H, 1.5 bohr off the centre of a cavity of radius 3: a two-sided bound from Temple's inequality, and the terms that raise the lower bound

An electron moves at distance a from a nucleus A of charge 1, fixed on the z axis at z = −0.75. Its distance from the point B on that axis at z = 0.75 is b, and a hard wall confines it to b ≤ 3. E is the ground-state energy. In atomic units
  H = −∇²/2 + V, with V = −1/a.
The task is to bound E from both sides, without a basis set. Proved bounds are rounded outwards at each step, starting from unrounded values. The window and the final percentages come from the printed energies, and a number after “at most” is rounded up.

The configurations are |a − b| ≤ 1.5 ≤ a + b with b ≤ 3. Let c = (a² + b² − 2.25)/(2ab), the cosine of the angle between the directions to A and B. The lowest state is unique and has no nodes, so it is a function of a and b. With Δ = ∇²,
  |∇a|² = 1, |∇b|² = 1, ∇a·∇b = c, Δa = 2/a, Δb = 2/b.

Let E₁ be the next level among states of this form, or the start of their continuum if there is none. On these states (H − E)(H − E₁) ≥ 0, as no level lies between. For a trial state with mean ⟨H⟩ < E₁ and variance σ² = ⟨H²⟩ − ⟨H⟩², that gives
  ⟨H⟩ − σ²/(E₁ − ⟨H⟩) ≤ E ≤ ⟨H⟩ (Temple's inequality).
E₁ may be replaced by a proved lower bound that is still above ⟨H⟩, but not by a variational estimate, which is too high. So first bound E₁ from below.

Share the kinetic energy between K = −κ∇²/2 − 1/a and L = −η²∇²/2, with κ + η² = 1.
Take K first, without the wall. This is hydrogen-like, with levels −1/(2κn²), and among all states with this angular momentum about the axis there is one with n = 1 below those with n = 2. So its two lowest levels are at least K₀ = −1/(2κ) and K₁ = −1/(8κ).
Now take L. The kinetic energy's levels are η²j²/18, where for the two lowest of this symmetry j is the first zero of the Bessel function of order 1/2 (j² > 9.86) or 3/2 (j² > 20.19). So its two lowest levels are at least L₀ = 0.5477η² and L₁ = 1.121η².
By Weyl's inequality, E₁ is at least K₁ + L₀ and at least K₀ + L₁. Scan η from 0 to 0.95 in steps of 0.05. Some of the results, including the best, are:
  η | K₁ + L₀ | K₀ + L₁
  0 | −0.125 | −0.500
  0.3 | −0.089 | −0.449
  0.6 | 0.001 | −0.378
  0.9 | −0.215 | −1.724
  0.7 | 0.023 | −0.432
The best is η = 0.7, which proves E₁ ≥ 0.023.

So use E₁ ≥ 0.023. Now take ψ = wP exp(−S), where w = 9 − b² vanishes on the wall. For any function g,
  H(g exp(−S)) = (Wg + ∇S·∇g − Δg/2) exp(−S), with W = V + ΔS/2 − |∇S|²/2.
The variance is the mean square of Hψ/ψ − ⟨H⟩, the deviation of the local energy. Each round shows how much of it lies in a few regions, but chooses its term by scanning a fixed list of 11 terms for P and 2 for S. A constant in a denominator is tried at two values, and the better is used. Terms are ranked by the lower bound that they give. The best term, one of the next four, the one with the lowest ⟨H⟩ and a few drawn at random are shortlisted and optimized more thoroughly, and the best of them is kept. A large variational calculation, which is no part of the proof, is done first to set the regions and the constants, to measure gains and to judge when to stop.
The tables below are only computed. Those of the shortlists use unrounded values, and leave out near-ties with the best. For each state that is kept, P is optimized again after S is rounded, and ⟨H⟩ and σ² are enclosed by quadrature with rigorous error bounds.

Start with S = 0.87a and P = 1.
Then ⟨H⟩ ≈ −0.2819 and σ² ≤ 0.0467. Temple's correction is at most 0.0467/0.304 ≤ 0.154, which proves −0.436 ≤ E ≤ −0.281.

Round 1. The variance in a few regions, which may overlap, is:
  region | probability | share of σ² | mean deviation there
  a < 0.42 | 7% | 26% | −0.21
  a > 2.2 | 8% | 9% | −0.11
  b > 2.3 | 5% | 37% | −0.48
With all the parameters optimized again for each shortlisted term:
  term | its coefficient | ⟨H⟩ | σ² | lower bound
  a² in P | 0.13 | −0.27721 | 0.0239 | −0.3568
  b²/(2 + a) in P | 0.25 | −0.29760 | 0.00671 | −0.3185
  ab² in P | 0.031 | −0.29197 | 0.0254 | −0.3726
  1/(2 + a) in P | 46000 | −0.28110 | 0.0255 | −0.3650
  b² in S | −0.071 | −0.29734 | 0.00339 | −0.3079
Keep b² in S, although b²/(2 + a) in P gives a lower ⟨H⟩. Rounded, S = 0.99a − 0.072b² and P = 1.
Then ⟨H⟩ ≈ −0.29725 and σ² ≤ 0.00344. Temple's correction is at most 0.00344/0.320 ≤ 0.0108, which proves −0.3081 ≤ E ≤ −0.2972.

Round 2. The variance in a few regions, which may overlap, is:
  region | probability | share of σ² | mean deviation there
  a < 0.42 | 8% | 19% | 0.025
  a > 2.2 | 6% | 17% | −0.041
  b > 2.3 | 7% | 27% | 0.02
With all the parameters optimized again for each shortlisted term:
  term | its coefficient | ⟨H⟩ | σ² | lower bound
  b² in P | −0.029 | −0.29724 | 0.00328 | −0.3075
  a³b² in P | −0.00023 | −0.29717 | 0.00315 | −0.3070
  b²/(2 + a) in P | 0.086 | −0.29778 | 0.00198 | −0.3040
  1/(0.5 + a) in P | 0.0069 | −0.29755 | 0.00325 | −0.3077
Keep b²/(2 + a) in P. Rounded, S = 0.95a − 0.046b² and P = 1 + 0.09b²/(2 + a).
Then ⟨H⟩ ≈ −0.297822 and σ² ≤ 0.00198. Temple's correction is at most 0.00198/0.320 ≤ 0.00619, which proves −0.30402 ≤ E ≤ −0.29782.

Round 3. The variance in a few regions, which may overlap, is:
  region | probability | share of σ² | mean deviation there
  a < 0.42 | 8% | 4% | −0.006
  a > 2.2 | 7% | 13% | −0.031
  b > 2.3 | 7% | 38% | within ±0.005
With all the parameters optimized again for each shortlisted term:
  term | its coefficient | ⟨H⟩ | σ² | lower bound
  a in P | 0.088 | −0.29768 | 0.00196 | −0.3038
  a³ in P | no gain (meaning under about 1% of what is left to gain)
  b⁴ in P | 0.0032 | −0.29817 | 0.00146 | −0.3027
  a³b² in P | no gain
  b² in P | −0.028 | −0.29788 | 0.00174 | −0.3033
  b²/(0.5 + a) in P | 0.0026 | −0.29789 | 0.00192 | −0.3039
Keep b⁴ in P. Rounded, S = 0.93a − 0.009b² and P = 1 + 0.16b²/(2 + a) + 0.003b⁴.
Then ⟨H⟩ ≈ −0.298162 and σ² ≤ 0.00147. Temple's correction is at most 0.00147/0.321 ≤ 0.00458, which proves −0.30275 ≤ E ≤ −0.29816.

Round 4. The variance in a few regions, which may overlap, is:
  region | probability | share of σ² | mean deviation there
  a < 0.42 | 8% | 3% | −0.003
  a > 2.2 | 7% | 23% | −0.038
  b > 2.3 | 7% | 51% | −0.01
With all the parameters optimized again for each shortlisted term:
  term | its coefficient | ⟨H⟩ | σ² | lower bound
  a² in P | no gain
  a³b² in P | −0.00021 | −0.298094 | 0.00143 | −0.30254
  b² in P | −0.091 | −0.298202 | 0.00103 | −0.30139
  b²/(0.5 + a) in P | −0.0021 | −0.298148 | 0.00145 | −0.30267
  1/(2 + a) in P | −0.15 | −0.298017 | 0.00146 | −0.30255
  a²b² in P | −0.0014 | −0.298004 | 0.00138 | −0.30230
Keep b² in P. Rounded, S = 0.93a − 0.1b² and P = 1 + 0.134b²/(2 + a) + 0.0019b⁴ − 0.083b².
Then ⟨H⟩ ≈ −0.298234 and σ² ≤ 0.00103. Temple's correction is at most 0.00103/0.321 ≤ 0.00321, which proves −0.30145 ≤ E ≤ −0.29823.
In one more round, the best term closes less than a fifth of the gap from the last table's best bound to the large calculation's E, so stop here.

The window is 0.0032 wide. The large variational calculation gives E ≈ −0.29877 and E₁ ≤ 0.403 (computed). So 83% of the window lies below E, and a better bound on E₁ could cut Temple's correction by at most 55%.